A ladder of bounds on the lowest ¹Σg⁺, ³Σu⁺ and ¹Σu⁺ levels of He₄⁶⁺ (line, R = 1.25 bohr)

Two electrons move in the continuum around fixed nuclei: He(1), He(2), He(3) and He(4) lie on a line in that order, with spacing R, where R = 1.25. In atomic units Ĥ = h₁ + h₂ + 1/r₁₂, with h = −∇²/2 − 2/r_He(1) − 2/r_He(2) − 2/r_He(3) − 2/r_He(4). Energies omit the nuclear repulsion, 3·4/1.25 + 2·4/2.5 + 4/3.75 ≈ 13.867. The point group is D∞h, of whose rotations about the z axis only multiples of 45° are used to sort the states. In each of the sectors ¹Σg⁺ (totally symmetric), ³Σu⁺ (transforming like z) and ¹Σu⁺, the levels are E₀ ≤ E₁ ≤ …, with each multiplet counted once. Enclose E₀.

Bounds are rounded outwards (lower ones and ρ down, upper ones up). Percentage gaps come from the printed numbers.

The simplest bound unites the centres. With the hydrogen-like g_A = −∇²/2 − 8/r_A, h = (1/4)g_He(1) + (1/4)g_He(2) + (1/4)g_He(3) + (1/4)g_He(4), so dropping the repulsion and filling each g's shells gives at least −64 for singlets (1s²) and −40 for triplets (1s 2s). The states of h below −2.14 are counted by the eigenvalues above 1 of its Birman–Schwinger kernel. Expanding that in 1540 Sturmians, with a bound on the rest, shows that eigenvalue number 16 is at most 0.956, so there are only 15: 4×σg + 3×σu + 2×πu + πg + δg. Gaussian orbitals |i⟩ approximate those, and πu + 2×σg + πg more allow for correlation. Bounds on their residuals prove h ≥ Σ eᵢ|i⟩⟨i| − 2.14(1 − P), where P projects on all 21. These are the main ones used below, with their radius about the centre of charge, their mean inverse distance from each kind of centre (which shows where they sit) and their e:

orbital | √⟨r²⟩ | ⟨1/r_He(1)⟩ | ⟨1/r_He(2)⟩ | e
1σg | 0.979 | 0.63 | 1.48 | −6.315
1σu | 1.40 | 0.86 | 1.18 | −5.562
2σg | 1.84 | 1.16 | 0.74 | −4.654
2σu | 1.78 | 1.03 | 1.03 | −4.048

¹Σg⁺ has 6·7/2 (σg⊗σg) + 3·4/2 (σu⊗σu) + 3·4/2 (πu⊗πu) + 2·3/2 (πg⊗πg) + 1·2/2 (δg⊗δg) = 37 configurations. ³Σu⁺ has 6·3 (σg⊗σu) + 3·2 (πu⊗πg) = 24 configurations. ¹Σu⁺ has 6·3 (σg⊗σu) + 3·2 (πu⊗πg) = 24 configurations. Without repulsion a configuration has its bare energy, the sum of its e. A state with an electron outside P is only known to lie above −6.315 − 2.14 = −8.455, a ceiling on every bound from these orbitals. Bazley's projection restores part of the repulsion: by Cauchy–Schwarz, 1/r₁₂ is at least the operator that is (Q r₁₂ Q)⁻¹ on a set Q of configurations and 0 elsewhere, so that replacement lowers every level.

Alone in Q, a configuration is lifted by 1/⟨r₁₂⟩, which is less than its true ⟨1/r₁₂⟩, while the others stay at their bare energies. The lowest few are:

sector | configuration | bare | ⟨r₁₂⟩ | bare + 1/⟨r₁₂⟩ | ⟨1/r₁₂⟩
¹Σg⁺ | (1σg)² | −6.315 − 6.315 = −12.630 | 1.242 | −11.82 | 1.10
¹Σg⁺ | (1σu)² | −5.562 − 5.562 = −11.124 | 1.743 | −10.55 | 0.870
¹Σg⁺ | 1σg 2σg | −6.315 − 4.654 = −10.969 | 1.848 | −10.43 | 0.802
¹Σg⁺ | 1σu 2σu | −5.562 − 4.048 = −9.610 | 1.866 | −9.07 | 0.968
³Σu⁺ | 1σg 1σu | −6.315 − 5.562 = −11.877 | 1.926 | −11.36 | 0.602
³Σu⁺ | 1σg 2σu | −6.315 − 4.048 = −10.363 | 1.863 | −9.83 | 0.649
³Σu⁺ | 1σu 2σg | −5.562 − 4.654 = −10.216 | 2.473 | −9.81 | 0.535
³Σu⁺ | 2σg 2σu | −4.654 − 4.048 = −8.702 | 3.024 | −8.37 | 0.429
¹Σu⁺ | 1σg 1σu | −6.315 − 5.562 = −11.877 | 1.153 | −11.01 | 1.20
¹Σu⁺ | 1σg 2σu | −6.315 − 4.048 = −10.363 | 1.790 | −9.80 | 0.918
¹Σu⁺ | 1σu 2σg | −5.562 − 4.654 = −10.216 | 1.603 | −9.59 | 0.949
¹Σu⁺ | 2σg 2σu | −4.654 − 4.048 = −8.702 | 1.396 | −7.99 | 1.08

With Q made of all configurations of the lowest orbitals (12 s in all), each sector's first two levels are bounded as follows:

orbitals | size of Q in ¹Σg⁺ | E₀ ≥ | E₁ ≥ | size of Q in ³Σu⁺ | E₀ ≥ | E₁ ≥ | size of Q in ¹Σu⁺ | E₀ ≥ | E₁ ≥
1 | 1 | −11.826 | −11.124 | 0 | −11.877 | −10.363 | 0 | −11.877 | −10.363
2 | 2 | −11.795 | −10.969 | 1 | −11.358 | −10.363 | 1 | −11.011 | −10.363
3 | 4 | −11.770 | −10.522 | 2 | −11.333 | −10.363 | 2 | −11.000 | −10.363
4 | 6 | −11.761 | −10.479 | 4 | −11.321 | −9.840 | 4 | −10.956 | −9.780
8 | 8 | −11.754 | −10.475 | 5 | −11.320 | −9.840 | 5 | −10.949 | −9.778
15 | 21 | −11.740 | −10.465 | 14 | −11.315 | −9.828 | 14 | −10.934 | −9.761
18 | 29 | −11.731 | −10.457 | 18 | −11.313 | −9.820 | 18 | −10.922 | −9.743
21 | 37 | −11.720 | −10.448 | 24 | −11.311 | −9.816 | 24 | −10.910 | −9.738

For a normalized ψ of K symmetrized correlated Gaussians, λ = ⟨Ĥ⟩ is an upper bound and r = (Ĥ − λ)ψ is the residual. If λ < ρ ≤ E₁, then (Ĥ − E₀)(Ĥ − ρ) ≥ 0, which gives Temple's E₀ ≥ λ − ‖r‖²/(ρ − λ). Even with half its kinetic energy, h is certified to stay above −9.2. So with T the electrons' kinetic energy and any s > 0, Ĥ + c ≥ (T + s)/2 for c = 18.4 + s/2. Dividing the product by Ĥ + c discounts the residual's short wavelengths, and gives the weighted bound E₀ ≥ λ − μ(ρ + c)/(ρ − λ) for a certified μ ≥ 2⟨r|(T + s)⁻¹|r⟩. Both norms are rounded up far enough to cover the rounding of λ.

¹Σg⁺ has ρ = −10.448, s = 5 and c = 20.9:

K | λ | ‖r‖² | μ | Temple's bound | weighted bound | seconds
4 | −11.528 | 7.69 | 0.196 | −18.65 | −13.425 | 0.07
8 | −11.628 | 6.66 | 0.0912 | −17.28 | −12.436 | 0.2
16 | −11.662 | 4.40 | 0.0291 | −15.29 | −11.913 | 0.4
32 | −11.6742 | 2.04 | 0.00461 | −13.34 | −11.7135 | 1
64 | −11.67600 | 0.890 | 0.000644 | −12.401 | −11.68149 | 3.1
128 | −11.676223 | 0.362 | 5.54×10⁻⁵ | −11.971 | −11.676695 | 10
256 | −11.6762419 | 0.134 | 4.77×10⁻⁶ | −11.786 | −11.6762825 | 40

In the last row ρ − λ = 1.2282419, so the weighted bound subtracts 4.77×10⁻⁶·10.452/1.2282419 ≤ 0.0000406.

³Σu⁺ has ρ = −9.816, s = 5 and c = 20.9:

K | λ | ‖r‖² | μ | Temple's bound | weighted bound | seconds
4 | −11.160 | 8.09 | 0.180 | −17.18 | −12.645 | 0.07
8 | −11.256 | 6.74 | 0.0770 | −15.94 | −11.849 | 0.1
16 | −11.290 | 4.05 | 0.0218 | −14.04 | −11.454 | 0.4
32 | −11.2988 | 2.20 | 0.00375 | −12.79 | −11.3269 | 1.1
64 | −11.30029 | 0.982 | 0.000424 | −11.962 | −11.30346 | 3.3
128 | −11.300454 | 0.332 | 3.26×10⁻⁵ | −11.525 | −11.300698 | 11
256 | −11.3004660 | 0.125 | 4.44×10⁻⁶ | −11.3847 | −11.3004992 | 42

In the last row ρ − λ = 1.4844660, so the weighted bound subtracts 4.44×10⁻⁶·11.084/1.4844660 ≤ 0.0000332.

¹Σu⁺ has ρ = −9.738, s = 5 and c = 20.9:

K | λ | ‖r‖² | μ | Temple's bound | weighted bound | seconds
4 | −10.660 | 10.1 | 0.291 | −21.7 | −14.183 | 0.07
8 | −10.786 | 7.55 | 0.113 | −18.00 | −11.990 | 0.2
16 | −10.829 | 4.96 | 0.0330 | −15.38 | −11.167 | 0.4
32 | −10.8429 | 2.57 | 0.00606 | −13.17 | −10.9042 | 0.9
64 | −10.84537 | 1.05 | 0.000833 | −11.794 | −10.85377 | 2.7
128 | −10.845671 | 0.412 | 7.23×10⁻⁵ | −11.218 | −10.846400 | 10
256 | −10.8456953 | 0.163 | 7.68×10⁻⁶ | −10.993 | −10.8457727 | 40

In the last row ρ − λ = 1.1076953, so the weighted bound subtracts 7.68×10⁻⁶·11.162/1.1076953 ≤ 0.0000774.

Here are the lower bounds together. In brackets is each one's gap to the best upper bound, relative to the ionization energy (the ion's ground energy, from a separate trial function, less this level's upper bound: −6.314 + 11.676 = 5.362 for ¹Σg⁺, −6.314 + 11.300 = 4.986 for ³Σu⁺, −6.314 + 10.845 = 4.531 for ¹Σu⁺).

method | ¹Σg⁺ | ³Σu⁺ | ¹Σu⁺
united centres | −64 (976%) | −40 (576%) | −64 (1173%)
bare | −12.630 (18%) | −11.877 (12%) | −11.877 (23%)
Bazley, one configuration | −11.826 (2.8%) | −11.358 (1.2%) | −11.011 (3.6%)
Bazley, 21 orbitals | −11.720 (0.82%) | −11.311 (0.21%) | −10.910 (1.4%)
Temple | −11.786 (2.0%) | −11.3847 (1.7%) | −10.993 (3.3%)
weighted | −11.6762825 (0.00076%) | −11.3004992 (0.00067%) | −10.8457727 (0.0017%)
E₀ ∈ | [−11.6762825, −11.6762419] | [−11.3004992, −11.3004660] | [−10.8457727, −10.8456953]

³Σu⁺ − ¹Σg⁺ is in [0.3757427, 0.3758165], and the first row whose bound on ³Σu⁺ proves that order is "Bazley, one configuration". ¹Σu⁺ − ¹Σg⁺ is in [0.8304692, 0.8305872], and the first row whose bound on ¹Σu⁺ proves that order is "Bazley, one configuration". Adding at least 13.866 for the centres puts ¹Σg⁺ above 2.189, at least 6.189 above separated ground-state He⁺ + He⁺ + He²⁺ + He²⁺ (−2 − 2 = −4). Adding at least 13.866 for the centres puts ³Σu⁺ above 2.565, at least 6.565 above separated ground-state He⁺ + He⁺ + He²⁺ + He²⁺. The lowest triplet is ³Σu⁺, as the same methods give ³Σg⁺ ≥ −10.424, ³Πu ≥ −9.246, ³Πg ≥ −8.709 and at least −8.455 in every other sector. The last trial functions have these means, which are not bounds (Σ runs over the electrons, and equivalent centres are averaged):

state | kinetic energy | r₁₂ | 1/r₁₂ | Σ1/r_He(1) | Σ1/r_He(2)
¹Σg⁺ | 3.956 | 1.59 | 0.821 | 1.360 | 2.753
³Σu⁺ | 4.520 | 2.09 | 0.549 | 1.570 | 2.522
¹Σu⁺ | 4.255 | 1.53 | 0.873 | 1.610 | 2.384